An electron in a disc with a magnetic field: Temple and Lehmann bounds

In effective atomic units, H = ½(−i∇ + A)² acts in the 2D continuum region r < 8, with ψ = 0 at r = 8. The vector potential A_φ = 0.025r describes a uniform field B = 0.05. States go as e^(imφ). Enclose E, the lowest level with m = −2. Levels are counted within that sector.

Bounds, including intermediate ones, are rounded outwards (lower ones down, upper ones up). Gaps and percentages come from the printed numbers.

If E < ρ ≤ E₂, the second level, then (H − E)(H − ρ) ≥ 0. That gives Temple's E ≥ ⟨H⟩ − variance/(ρ − ⟨H⟩) whenever ⟨H⟩ < ρ. Here ½(m/r + A_φ)² = 2/r² − 0.05 + 0.0003125r². Since −0.05 + 0.0003125r² ≥ −0.05, and the second level without it is at least 0.5535, E₂ ≥ 0.5035. Rounding down, take ρ = 0.5.

Put r = 8x and write the radial function as r² f(x). On 0 < x < 1,
  Hf = [−25x f″ − 125f′ − (160x − 64x³)f]/(3200x).
The measure is x⁵ dx, and f needs f(1) = 0. The first three basis functions are
  f₁ = 1 − x²,  Hf₁ = 7/160 + (7/100)x² − (1/50)x⁴
  f₂ = x² − x⁴,  Hf₂ = −3/32 + (1/5)x² + (7/100)x⁴ − (1/50)x⁶
  f₃ = x⁴ − x⁶,  Hf₃ = −(1/4)x² + (67/160)x⁴ + (7/100)x⁶ − (1/50)x⁸
i, j | ⟨fᵢ, fⱼ⟩ | ⟨fᵢ, Hfⱼ⟩ | ⟨Hfᵢ, Hfⱼ⟩
1, 1 | 1/60 | 311/96000 | 160591/134400000
1, 2 | 1/120 | 453/224000 | 5033/3840000
2, 2 | 1/210 | 221/134400 | 140029/80640000
1, 3 | 1/210 | 31/22400 | 110149/80640000
2, 3 | 1/336 | 263/201600 | 790249/403200000
3, 3 | 1/504 | 1529/1344000 | 1151233/492800000

Alone, f₁ has ⟨H⟩ = 311/1600 ≈ 0.194 and variance 0.03391. Subtracting 0.03391/0.306 ≈ 0.111 gives E ≥ 0.083.
The 2×2 secular equation 280000ε² − 257600ε + 34919 = 0 has roots 0.16524 and 0.75477 (rounded up), so E ≤ 0.16524. Lehmann's vector, which maximizes the Temple bound, is near
  f = 8f₁ − 5f₂ = 8 − 13x² + 5x⁴,
  Hf = 131/160 − (11/25)x² − (51/100)x⁴ + (1/10)x⁶,
with ⟨H⟩ = 58233/348800 ≈ 0.16695 and variance 0.001083. Subtracting 0.001083/0.3331 ≈ 0.00325 gives E ≥ 0.16370.
The 3×3 secular equation ε³ − 2.614375ε² + 1.421329ε − 0.1673303 ≈ 0 has roots 0.16422, 0.53094 and 1.9193 (rounded up), so E ≤ 0.16422. Lehmann's vector is near
  f = 7f₁ − 7f₂ + 2f₃ = 7 − 14x² + 9x⁴ − 2x⁶,
  Hf = 77/80 − (141/100)x² + (83/400)x⁴ + (7/25)x⁶ − (1/25)x⁸,
with ⟨H⟩ = 48281/293600 ≈ 0.1644448 and variance 8.641e-5. Subtracting 8.641e-5/0.3356 ≈ 0.0002575 gives E ≥ 0.164187.

More polynomials close the gap, which is given relative to Δ = E₂ − E ≈ 0.347:
functions | Ritz upper | Temple with Ritz's vector | Lehmann lower | gap/Δ | seconds
1 | 0.20 | 0.08 | 0.08 | 0.35 | 0.001
2 | 0.1653 | 0.1567 | 0.1637 | 0.0046 | 0.002
3 | 0.164214 | 0.163943 | 0.164189 | 7.2e-5 | 0.003
4 | 0.16419901 | 0.16419575 | 0.16419849 | 1.5e-6 | 0.004
6 | 0.164198905362 | 0.164198905296 | 0.164198905348 | 4.0e-11 | 0.007

The lower bound that each floor gives, with three functions (the last is min Hψ/ψ for a polynomial with one node):
floor | ρ | Lehmann
potential's minimum | 0.5035 | 0.1641917
local energy | 0.51 | 0.1641961
At ρ = 0.5, raising the lower bound from 0.164189 to 0.164198905348 closes 40% of the 3-function gap.

Local-energy bounds on the lowest level at five values of m:
m | lower | upper
1 | 0.14632 | 0.14633
0 | 0.04947 | 0.04948
−1 | 0.09632 | 0.09633
−2 | 0.16419 | 0.16420
−3 | 0.25227 | 0.25228
So E lies above the lowest levels of m = 1, 0 and −1, and below every level of m = −3.